Raising a lower bound a few operators at a time: one N–H σ bond and one lone pair of nitroxyl with its N–H bond stretched to 1.50 Å

Nitroxyl (HNO, SMILES N=O), with its N–H bond stretched from 1.06 to 1.50 Å. We keep 4 electrons in 3 localized RHF/def2-SVP orbitals, and freeze the other 12. Filled in the mean field: 1 = σ(N–H), 2 = sp(N). Empty: 3 = σ*(N–H).

Let a_p and b_p remove an up and a down electron from orbital p, and E_pq = a_p†a_q + b_p†b_q. Then H = Σ h_pq E_pq + ½ Σ (pq|rs) (E_pq E_rs − δ_qr E_ps) is defined by these rounded integrals, with h_pq = h_qp and (pq|rs) = (qp|rs) = (rs|pq). Any others are set to zero. That can drop small repulsion integrals, apart from their mean field, which we add to h. With that and the rounding, this H is only a model of the active space. Energies are in millihartree.
h11 = −2111, h22 = −2481, h33 = −1657, h12 = −197, h13 = −346, h23 = −54
(11|11) = 590, (11|22) = 481, (11|33) = 552, (22|22) = 797, (22|33) = 480, (33|33) = 555
(12|12) = 40, (13|13) = 176, (23|23) = 45
(11|12) = 46, (11|13) = 40, (11|23) = 43, (22|12) = −5, (22|13) = 173, (22|23) = −22, (33|12) = 27, (33|13) = 25, (33|23) = 31
(12|13) = 10, (12|23) = 40, (13|23) = −5

E₀ is the lowest energy of this finite-basis H for N↑ = 2 up and N↓ = 2 down electrons. Write u_p = a_p†a_p and d_p = b_p†b_p for the occupations. ⟨H⟩ is linear in the moments, the expectation values of normal-ordered products, which make up the reduced density matrices (RDMs). As H is real, we can take the state to be real, so that a product and its adjoint have the same moment. We also average every state over exchanging up and down, so that ⟨d1⟩ = ⟨u1⟩ and so on. Minimizing ⟨H⟩ over all values of the moments that meet a chosen set of necessary conditions is a semidefinite program, and gives a lower bound (the variational 2-RDM method, or bootstrap).

The N-representability conditions that we impose are:
- Sum rules: ⟨(N↑ − 2)X⟩ = ⟨(N↓ − 2)X⟩ = 0, where X is 1, a_p†a_q or b_p†b_q.
- Box bounds: a product of occupations has a moment between 0 and 1, and any other moment is within ±0.5.
- ⟨A†A⟩ ≥ 0 for each single operator A that is a product of one or two creators or annihilators.
- The square O†O has ⟨O†O⟩ ≥ 0 for every real combination O of the operators in a chosen basis, so that their moment matrix ⟨A†B⟩ is positive semidefinite. It has a block for each way of changing N↑ and N↓, up to exchanging them: a†a (with b†b and 1), a†b, aa, ba, a†a†, a†b†, a and a†. Complete blocks give the P (pair), Q (hole pair) and G (particle–hole) conditions. With only two holes, Q alone would already be exact.

This H is small enough to diagonalize, so we do that first. To make a trial state, we take the main kets of the exact lowest state, and optimize and round their amplitudes. This trial state, which we don't normalize, gives an upper bound. In its kets, pq creates the singlet pair a_p†b_q† + a_q†b_p†, and pp creates a_p†b_p†.
ψ = 100|11 22⟩ − 21|22 33⟩ − 4|12 33⟩ − 3|11 33⟩ + |11 23⟩
Its energy is U ≈ −5991.231, and its correlation energy, counted from its first ket, is 38. The orbitals hold 1.91, 2.00 and 0.09 electrons. By the gap we mean U minus the lower bound, and by a gain or loss a rise or fall of the lower bound. We also solve with complete blocks beforehand, and use that bound and E₀ to judge our progress and decide when to stop.

We start with an empty basis. The bound is then −7581.

At each step we look for single operators or small groups that would rule out the current minimizer, and shortlist them, mainly by cheap estimates that use ψ. We try each candidate by solving again, and keep the one that raises the bound most per operator. Those that we show or work through are picked afterwards: the winner, and a sample that favours large gains and violations. Choices are made before rounding, and ties or very near ties are broken arbitrarily. Gains, losses and computed bounds follow from the rounded gaps, so a very small gain or loss shows as zero. Moments, matrix entries, weights and other diagnostics are each rounded from unrounded values, so they can disagree in the last digits, or show as zero when small. Numbers are computed in floating point unless they are called proved. Proved bounds are rounded outwards, and the windows between them come from the printed numbers, as do percentages. By the minimizer we mean the optimal moments, taken near their analytic centre if they aren't unique.

The dual solution is a certificate: it writes ⟨H⟩ as the bound plus nonnegative terms, such as weighted squares. A term's slack is its value in ψ, so the slacks add up to the gap and show where the bound, or ψ, falls short. In a tight certificate, an operator's square can therefore have a large weight only if the operator nearly annihilates ψ. A certificate's split into squares isn't unique, so squares that we quote in different places can come from different splits.

Step 1. The gap is 1590. We try 22 candidates, and show 11.
Terms with most slack, taking at most one from each block: 352(0.5 + ⟨a1†b3†b1a3⟩) has 176; 326(0.5 − ⟨d3a1†a3⟩) has 163; 266(0.5 + ⟨d2a1†a3⟩) has 133.
(a) The minimizer has ⟨d3a1†a3⟩ = 0.5 (0.00 in ψ; coefficient 100 in ⟨H⟩, counting every term with this moment), ⟨a1†b3†b1a3⟩ = −0.5 (0.00 in ψ; coefficient 352 in ⟨H⟩), ⟨u1d3⟩ = 0 and ⟨u3d3⟩ = 0. For O = b3a1 + b1a3 − b3a3,
⟨O†O⟩ = 2⟨u1d3⟩ + ⟨u3d3⟩ + 2⟨a1†b3†b1a3⟩ − 4⟨d3a1†a3⟩ = 0.00 + 0.00 − 1.00 − 2.00 = −3.00, against 0.05 in ψ.
Adding b3a1, b1a3 and b3a3 would constrain ⟨a1†b3†b1a3⟩ and ⟨d3a1†a3⟩, whose box-bound terms have slack 176 + 163 = 339. They gain 339.
(b) The minimizer has ⟨d2a1†a3⟩ = −0.5 (0.00 in ψ; coefficient 692 in ⟨H⟩), ⟨a1†a3⟩ = 0.25 (0.00 in ψ; coefficient −1384 in ⟨H⟩), ⟨u1⟩ = 1, ⟨u2⟩ = 1, ⟨u3⟩ = 0, ⟨u1d2⟩ = 1 and ⟨u2d3⟩ = 0. For O = a1†b2† + a3†b2†,
⟨O†O⟩ = [1 − ⟨u1⟩ − ⟨u2⟩ + ⟨u1d2⟩] + [1 − ⟨u2⟩ − ⟨u3⟩ + ⟨u2d3⟩] + 2[⟨d2a1†a3⟩ − ⟨a1†a3⟩] = 0.00 + 0.00 − 1.50 = −1.50, against less than 0.01 in ψ.
Adding a1†b2† and a3†b2† would constrain ⟨d2a1†a3⟩, whose box-bound term has slack 133. They gain 399.
(c) The minimizer has ⟨u1d1⟩ = 1. For O = a1†b1 − a3†b3,
⟨O†O⟩ = [⟨u1⟩ − ⟨u1d1⟩] + [⟨u3⟩ − ⟨u3d3⟩] + 2⟨a1†b3†b1a3⟩ = 0.00 + 0.00 − 1.00 = −1.00, against less than 0.01 in ψ.
Adding a1†b1 and a3†b3 would constrain ⟨a1†b3†b1a3⟩, whose box-bound term has slack 176. They gain 176.
Gains from other candidates: a1†a3 and b1†b3 → 176; a1†b1, a2†b2 and a2†b3 → 207; a2†b1, a2†b3 and a3†b3 → 450; b1a3 and b3a3 → 163; a1†b2†, a2†b1† and a3†b2† → 519; a2†b1† and a2†b3† → 399; a2†b2†, a2†b3† and a3†b2† → 192; a2†b2† and a3†b2† → 147.
We keep a1†b2† and a3†b2†. Since a1†b2† puts an electron into the nearly full sp(N), it nearly annihilates ψ, and its square averages to only 0.0015 there. The new certificate has a1†b2† in the square of a1†b2† + 0.7 a3†b2†, with weight 380, and its cross terms with a1†b2† supply 532 of the coefficient 692 of ⟨d2a1†a3⟩ in ⟨H⟩.

Step 2. The gap is 1191. We try 22 candidates, and show 8.
(a) The minimizer has ⟨a1†b3†b1a3⟩ = −0.5 (0.00 in ψ; coefficient 352 in ⟨H⟩), ⟨u3⟩ = 0 and ⟨u1u3⟩ = 0. For O = a1†a3 + b1†b3,
⟨O†O⟩ = 2[⟨u3⟩ − ⟨u1u3⟩] + 2⟨a1†b3†b1a3⟩ = 0.00 − 1.00 = −1.00, against 0.09 in ψ.
Adding a1†a3 and b1†b3 would constrain ⟨a1†b3†b1a3⟩, whose box-bound term has slack 176. They gain 176.
(b) The minimizer has ⟨a1†b3†b2a2⟩ = −0.5 (0.00 in ψ; coefficient 160 in ⟨H⟩), ⟨u1⟩ = 1, ⟨u2⟩ = 1, ⟨u1d3⟩ = 0 and ⟨u2d2⟩ = 1. For O = a1†b3† + a2†b2† + a3†b1†,
⟨O†O⟩ = 2[1 − ⟨u1⟩ − ⟨u3⟩ + ⟨u1d3⟩] + [1 − 2⟨u2⟩ + ⟨u2d2⟩] + 4⟨a1†b3†b2a2⟩ + 2⟨a1†b3†b1a3⟩ = 0.00 + 0.00 − 2.00 − 1.00 = −3.00, against less than 0.01 in ψ.
Adding a1†b3†, a2†b2† and a3†b1† would constrain ⟨a1†b3†b1a3⟩, ⟨d2a1†a2⟩, ⟨a1†b3†b2a2⟩, ⟨a1†a2⟩ and 5 more, whose box-bound terms have slack 176 + 100 + 80 + 72 + 197 = 625. They gain 457, and separately they gain 75, 147 and 20.
(c) The minimizer has ⟨d2a2†a3⟩ = 0.5 (0.01 in ψ; coefficient −88 in ⟨H⟩), ⟨a2†a3⟩ = −0.25 (0.01 in ψ; coefficient −216 in ⟨H⟩) and ⟨u2d3⟩ = 0. For O = a2†b2† − a3†b2†,
⟨O†O⟩ = [1 − 2⟨u2⟩ + ⟨u2d2⟩] + [1 − ⟨u2⟩ − ⟨u3⟩ + ⟨u2d3⟩] − 2[⟨d2a2†a3⟩ − ⟨a2†a3⟩] = 0.00 + 0.00 − 1.50 = −1.50, against less than 0.01 in ψ.
Adding a2†b2† would constrain ⟨d2a1†a2⟩, ⟨a1†a2⟩ and ⟨d2a2†a3⟩, whose box-bound terms have slack 100 + 72 + 64 = 236. It gains 147.
Gains from other candidates: a1†b1 and a3†b3 → 176; a1†b1† and a2†b1† → 178; a1†b1† and a3†b1† → 172; a2†b1† → 120; a2†b3† → 125.
We keep a1†b3†, a2†b2† and a3†b1†. Since a2†b2† puts an electron into the nearly full sp(N), it nearly annihilates ψ, and its square averages to only 0.0009 there. The new certificate has a2†b2† in the square of a2†b2† − 0.28 a3†b2† + 0.12 a1†b3† + 0.09 a3†b1† + …, with weight 379, and its cross terms with a2†b2† supply all of the coefficient 160 of ⟨a1†b3†b2a2⟩ in ⟨H⟩.

Step 3. The gap is 734. We try 22 candidates, and show 11.
(a) The minimizer has ⟨a1†b2†b1a2⟩ = −0.5 (0.00 in ψ; coefficient 80 in ⟨H⟩), ⟨u1⟩ = 1, ⟨u2⟩ = 1 and ⟨u1d2⟩ = 1. For O = a1†b2† + a2†b1†,
⟨O†O⟩ = 2[1 − ⟨u1⟩ − ⟨u2⟩ + ⟨u1d2⟩] + 2⟨a1†b2†b1a2⟩ = 0.00 − 1.00 = −1.00, against 0.01 in ψ.
Adding a2†b1† would constrain ⟨a1†a2⟩, ⟨a1†b2†b3a2⟩, ⟨d2a1†a2⟩ and ⟨a1†b2†b1a2⟩, whose box-bound terms have slack 83 + 80 + 70 + 40 = 273. It gains 120.
(b) The minimizer has ⟨a1†a2⟩ = 0.5 (0.01 in ψ; coefficient −788 in ⟨H⟩), ⟨u1d1⟩ = 1 and ⟨d1a1†a2⟩ = 0. For O = a1†b1† + a1†b2†,
⟨O†O⟩ = [1 − 2⟨u1⟩ + ⟨u1d1⟩] + [1 − ⟨u1⟩ − ⟨u2⟩ + ⟨u1d2⟩] + 2[⟨d1a1†a2⟩ − ⟨a1†a2⟩] = 0.00 + 0.00 − 1.00 = −1.00, against 0.03 in ψ.
Adding a1†b1† would constrain ⟨a1†a2⟩, ⟨a1†b1†b2a2⟩ and ⟨a1†b1†b3a2⟩, whose box-bound terms have slack 83 + 40 + 20 = 143. It gains 376.
(c) The minimizer has ⟨u3a1†a2⟩ = 0.5 (0.01 in ψ; coefficient 128 in ⟨H⟩), ⟨d3a1†a2⟩ = 0.5 (0.01 in ψ; coefficient 108 in ⟨H⟩), ⟨u3⟩ = 0 and ⟨u1u2⟩ = 1. For O = a2†a1 − u3 + b2†b1,
⟨O†O⟩ = 2[⟨u1⟩ − ⟨u1u2⟩] + ⟨u3⟩ − 2⟨u3a1†a2⟩ + 2⟨a1†b2†b1a2⟩ − 2⟨d3a1†a2⟩ = 0.00 + 0.00 − 1.00 − 1.00 − 1.00 = −3.00, against 0.02 in ψ.
Adding a2†a1, u3 and b2†b1 would constrain ⟨u3a1†a2⟩, ⟨d3a1†a2⟩ and ⟨a1†b2†b1a2⟩, whose box-bound terms have slack 83 + 45 + 40 = 168. They gain 326.
Gains from other candidates: a1†a3 and a2†a3 → 286; a1†a3 and b3†b1 → 117; a2†a1, b2†b1 and d3 → 326; a2†a1 and b2†b3 → 80; a1†b1 and a1†b2 → 215; a1†b3, a2†b2 and a3†b3 → 155; b1a1 and b3a3 → 142; a1†b1†, a2†b1† and a2†b3† → 541.
We keep a1†b1†, which puts a pair into σ(N–H).

Step 4. The gap is 358. We try 22 candidates, and show 8.
Terms with most slack: 352(0.5 + ⟨a1†b1†b3a3⟩) has 105; 160(0.5 + ⟨a1†b2†b3a2⟩) has 80.
(a) The minimizer has ⟨a1†b2†b3a3⟩ = 0.5 (0.04 in ψ; coefficient −20 in ⟨H⟩) and ⟨a1†b1†b3a3⟩ = −0.5 (−0.20 in ψ; coefficient 352 in ⟨H⟩). For A = a1†b1†, B = a1†b2† and C = a3†b3†,
⟨A†A⟩ = 1 − 2⟨u1⟩ + ⟨u1d1⟩ = 0
⟨A†B⟩ = −⟨a1†a2⟩ + ⟨d1a1†a2⟩ = 0, ⟨B†B⟩ = 1 − ⟨u1⟩ − ⟨u2⟩ + ⟨u1d2⟩ = 0
⟨A†C⟩ = ⟨a1†b1†b3a3⟩ = −0.5, ⟨B†C⟩ = ⟨a1†b2†b3a3⟩ = 0.5, ⟨C†C⟩ = 1 − 2⟨u3⟩ + ⟨u3d3⟩ = 1
So O = A − B + 0.7C has ⟨O†O⟩ = −0.91, against 0.19 in ψ.
Adding a3†b3† would constrain ⟨a1†b1†b3a3⟩, ⟨a2†b2†b3a3⟩ and ⟨a1†b2†b3a3⟩, whose box-bound terms have slack 105 + 42 + 9 = 156. It gains 193.
(b) The minimizer has ⟨a1†b2†b3a2⟩ = −0.5 (0.00 in ψ; coefficient 160 in ⟨H⟩), ⟨u2⟩ = 1, ⟨u3⟩ = 0, ⟨u1d3⟩ = 0 and ⟨u2d2⟩ = 1. For O = a1†b3 − a2†b2,
⟨O†O⟩ = [⟨u3⟩ − ⟨u1d3⟩] + [⟨u2⟩ − ⟨u2d2⟩] + 2⟨a1†b2†b3a2⟩ = 0.00 + 0.00 − 1.00 = −1.00, against 0.04 in ψ.
Adding a1†b3 and a2†b2 would constrain ⟨a1†b2†b3a2⟩, whose box-bound term has slack 80. They gain 80.
(c) The minimizer has ⟨a1†b1†b3a3⟩ = −0.5 (−0.20 in ψ; coefficient 352 in ⟨H⟩) and ⟨u1⟩ = 1. For O = a1†b3 − 0.4 a3†b1,
⟨O†O⟩ = [⟨u3⟩ − ⟨u1d3⟩] + 0.16[⟨u1⟩ − ⟨u1d3⟩] + 0.8⟨a1†b1†b3a3⟩ = 0.00 + 0.16 − 0.40 = −0.24, against 0.036 in ψ.
Adding a1†b3 and a3†b1 would constrain ⟨a1†b1†b3a3⟩, whose box-bound term has slack 105. They gain 138.
Gains from other candidates: a2†a1, a2†a3 and b2†b1 → 120; a3†a1 and b1†b3 → 110; b1a1 and b3a3 → 132; a2†b1† → 120; a2†b3† → 125.
We keep a3†b3†, which puts a pair into σ*(N–H). To see why a1†b1† and a3†b3† go together, note that a1†b1†|22 33⟩ = a3†b3†|11 22⟩. These kets have amplitudes −21 and 100 in ψ, so they cancel in a1†b1† + 0.21 a3†b3†. Its square averages to 0 in ψ, against 0.042 for a1†b1† alone. The new certificate has a3†b3† in the square of a1†b1† + 0.26 a2†b2† + 0.22 a3†b3† − 0.06 a1†b2† + …, with weight 807, and its cross terms with a3†b3† supply all of the coefficient 352 of ⟨a1†b1†b3a3⟩ in ⟨H⟩.

Step 5. The gap is 165.1. We try 22 candidates, and show 10.
Terms with most slack: 160(0.5 + ⟨a1†b2†b3a2⟩) has 80; 90(0.5 + ⟨a2†b3†b2a3⟩) has 45.
(a) The minimizer has ⟨a2†b3†b2a3⟩ = −0.5 (0.00 in ψ; coefficient 90 in ⟨H⟩). For A = a2†b3† and B = a3†b2†,
⟨A†A⟩ = 1 − ⟨u2⟩ − ⟨u3⟩ + ⟨u2d3⟩ = 0.00
⟨A†B⟩ = ⟨a2†b3†b2a3⟩ = −0.5, ⟨B†B⟩ = 1 − ⟨u2⟩ − ⟨u3⟩ + ⟨u2d3⟩ = 0.00
So O = A + B has ⟨O†O⟩ = −1.0, against less than 0.01 in ψ.
Adding a2†b3† would constrain ⟨a1†b2†b3a2⟩ and ⟨a2†b3†b2a3⟩, whose box-bound terms have slack 80 + 45 = 125. It gains 124.9.
(b) The minimizer has ⟨a1†b2†b1a2⟩ = −0.5 (0.00 in ψ; coefficient 80 in ⟨H⟩), ⟨a1†b2†b3a2⟩ = −0.5 (0.00 in ψ; coefficient 160 in ⟨H⟩), ⟨u1⟩ = 0.96, ⟨u3⟩ = 0.05, ⟨u1u2⟩ = 0.95, ⟨u2u3⟩ = 0.04, ⟨a1†a3⟩ = −0.01 and ⟨u2a1†a3⟩ = −0.01. For O = b2†b1 + 0.7 a2†a1 + 0.7 a2†a3,
⟨O†O⟩ = 1.49[⟨u1⟩ − ⟨u1u2⟩] + 0.49[⟨u3⟩ − ⟨u2u3⟩] + 1.4⟨a1†b2†b1a2⟩ + 1.4⟨a1†b2†b3a2⟩ + 0.98[⟨a1†a3⟩ − ⟨u2a1†a3⟩] = 0.01 + 0.00 − 0.70 − 0.70 + 0.00 = −1.39, against 0.01 in ψ.
Adding a2†a1, a2†a3 and b2†b1 would constrain ⟨a1†b2†b3a2⟩ and ⟨a1†b2†b1a2⟩, whose box-bound terms have slack 80 + 40 = 120. They gain 119.4.
(c) The minimizer has ⟨a2†b3†b2a3⟩ = −0.5 (0.00 in ψ; coefficient 90 in ⟨H⟩), ⟨u2⟩ = 1.00, ⟨u1d3⟩ = 0.00, ⟨u2d2⟩ = 1.00, ⟨u3d3⟩ = 0.05 and ⟨d3a1†a3⟩ = 0.00. For O = a2†b2 − 0.7 a1†b3 − 0.7 a3†b3,
⟨O†O⟩ = [⟨u2⟩ − ⟨u2d2⟩] + 0.49[⟨u3⟩ − ⟨u1d3⟩] + 0.49[⟨u3⟩ − ⟨u3d3⟩] + 1.4⟨a1†b2†b3a2⟩ + 1.4⟨a2†b3†b2a3⟩ − 0.98⟨d3a1†a3⟩ = 0.00 + 0.02 + 0.00 − 0.70 − 0.70 + 0.00 = −1.38, against 0.02 in ψ.
Adding a1†b3, a2†b2 and a3†b3 would constrain ⟨a1†b2†b3a2⟩ and ⟨a2†b3†b2a3⟩, whose box-bound terms have slack 80 + 45 = 125. They gain 123.4.
Gains from other candidates: a1†a2, a3†a2 and b1†b2 → 81.2; a2†a1, a2†a3 and b2†b3 → 124.4; a2†a3 and b2†b1 → 79.5; a1†b3 and a2†b2 → 78.3; b2a1, b3a2 and b2a3 → 86.3; b1a2, b3a2 and b2a3 → 86.3; a2†b1† → 120.0.
We keep a2†b3†, which puts a pair into sp(N) and σ*(N–H). The new certificate has a2†b3† in the square of a2†b3† + 0.23 a1†b3† + 0.15 a1†b2† − 0.12 a2†b2† + …, with weight 530, and its cross terms with a2†b3† supply all of the coefficient 160 of ⟨a1†b2†b3a2⟩ in ⟨H⟩.

In tables, O combines the new operators, and perhaps some already in the basis, so that its square has a negative average at the minimizer.

Step 6. The gap is 40.2. We try 5 candidates, and show 4.
Terms with most slack: 80(0.5 + ⟨a1†b2†b1a2⟩) has 40.
The off-diagonal moments that lower the minimizer's energy most, relative to ψ, are ⟨a1†b2†b1a2⟩ = −0.5 (0.00 in ψ; coefficient 80 in ⟨H⟩), ⟨d2a1†a3⟩ = −0.006 (0.000 in ψ; coefficient 692 in ⟨H⟩), ⟨u2a1†a3⟩ = −0.006 (0.000 in ψ; coefficient 532 in ⟨H⟩) and ⟨d1a1†a3⟩ = −0.007 (0.000 in ψ; coefficient 160 in ⟨H⟩).
add | O | ⟨O†O⟩ | in ψ | gain
a1†a2, b1†b2 | a1†a2 + b1†b2 | −0.91 | 0.090 | 36.2
a2†a1, b2†b1 | a2†a1 + b2†b1 | −1.0 | 0.01 | 39.7
a1†b1, a2†b2 | a1†b1 − a2†b2 | −1.0 | 0.01 | 39.8
a2†b1† | a1†b2† + a2†b1† | −1.0 | 0.01 | 40.1
We keep a2†b1†, which puts a pair into σ(N–H) and sp(N). The new certificate has a2†b1† in the square of a2†b1† + 0.15 a2†b3† + 0.15 a1†b1† + 0.04 a1†b2† + …, with weight 964, and its cross terms with a2†b1† supply all of the coefficient 80 of ⟨a1†b2†b1a2⟩ in ⟨H⟩.

With 9 operators added, the bound is −5991.319 and the gap is 0.088. We stop here, because little is left to gain in this way.

Completing every block, which gives all of P, Q and G, would leave a gap of 0.088. Adding the T1 and T2 conditions as well, ⟨O†O + OO†⟩ ≥ 0 for every cubic O, would leave 0.088.

To see which of the first 5 choices still matter, we take each out of the final basis in turn:
operators | gain when added | loss if removed now
a1†b2†, a3†b2† | 399 | 165.0
a1†b3†, a2†b2†, a3†b1† | 457 | 781
a1†b1† | 376 | 515
a3†b3† | 193 | 192.7
a2†b3† | 124.9 | 45.0

A cheaper search takes the candidate with the highest score per operator at each step, without trying the others. Let −v be the lowest eigenvalue that the candidate's block would have at the minimizer, and s the average in ψ of that eigenvector's square. From the same start, each score picks up to 9 operators, and stops sooner if it finds no candidate that fits. These are its picks, and the gap after each:
By the violation v: a2†b2†, a2†b3† and a3†b2† → 1398; a1†b2† → 919; a1†b1† → 821; a1†b3† → 429; a2†b1† → 369; a3†b3† → 176.1; a3†b1† → 0.088.
By the relative violation v/(v + s): a1†b3† and a3†b1† → 1414; a2†b3† → 1404; a2†b2† → 1177; a3†b2† → 1132; a1†b2† → 609; a2†b1† → 569; a1†b1† → 192.8; a3†b3† → 0.088.
By their product v²/(v + s): a2†b2†, a2†b3† and a3†b2† → 1398; a1†b2† → 919; a1†b1† → 821; a1†b3† → 429; a3†b1† → 232.8; a2†b1† → 192.8; a3†b3† → 0.088.
The search above left 0.088 after 9 operators.

For a proof in whole numbers, we take the conditions that we chose, and leave out operators or split blocks wherever that loses little. We then search for whole numbers near their sum-of-squares certificate for 10⟨H⟩, by lattice reduction and simulated annealing. Each Gram matrix Z below is given by its lower triangle. It is positive semidefinite, since in Gaussian elimination every pivot is positive, and so Σ Z_AB ⟨A†B⟩ ≥ 0.

a2†b2†: 14356
a2†b1†: 950 9543
a1†b2†: 890 400 9537
a1†b1†: 400 1362 1498 8974
a3†b2†: −540 437 1470 145 5431
a2†b3†: −520 1490 363 55 450 5389
a3†b1†: 388 170 114 102 1214 −58 4443
a1†b3†: 412 86 70 198 −42 1266 1760 4417
a3†b3†: 450 −63 −37 1760 −3 3 −22 22 384
Pivots: 14356, 9480, 9470, 8560, 5152, 5091, 4142, 3308, 0.17

Sum rules: (N↑ − 2)(1334 + 3814 u1 + 1280 a1†a2 + 5320 a1†a3 + 5006 u2 + 1320 a2†a3 + 3694 u3 − 3074 d1 − 3880 b1†b2 + 1000 b1†b3 − 6386 d2 + 1240 b2†b3 + 5166 d3)
Subtract the averages of all these from 10⟨H⟩. For example, these coefficients of 10⟨H⟩ split as follows:
⟨a1†a2⟩: −7880 = −14360 (a†b†) + 6480 (sum rules)
⟨a2†a3⟩: −2160 = 1640 (a†b†) − 3800 (sum rules)
⟨u1a2†a3⟩: 1320 = 1320 (sum rules)
⟨d1a2†a3⟩: 1720 = 480 (a†b†) + 1240 (sum rules)
⟨u3a1†a2⟩: 1280 = 1280 (sum rules)
⟨d3a1†a2⟩: 1080 = 4960 (a†b†) − 3880 (sum rules)
⟨a1†b1†b3a3⟩: 3520 = 3520 (a†b†)
⟨a1†b2†b3a3⟩: −200 = −200 (a†b†)
⟨d2a2†a3⟩: −880 = −2120 (a†b†) + 1240 (sum rules)
⟨a2†b2†b3a3⟩: 900 = 900 (a†b†)
The remainder is −59806 − 108⟨u2⟩ + 12⟨u1u3⟩ + 88⟨u1d3⟩, which by the box bounds is at least −59914.
So E₀ ≥ −59914/10. The computed bound was −5991.319, so this shorter proof gives up 0.081.

With the trial state, we have proved −5991.400 ≤ E₀ ≤ −5991.231, a window of 0.169, or 0.44% of ψ's correlation energy. Our earlier diagonalization gave E₀ ≈ −5991.320, so the lower bound is off by 0.080 and the upper by 0.089.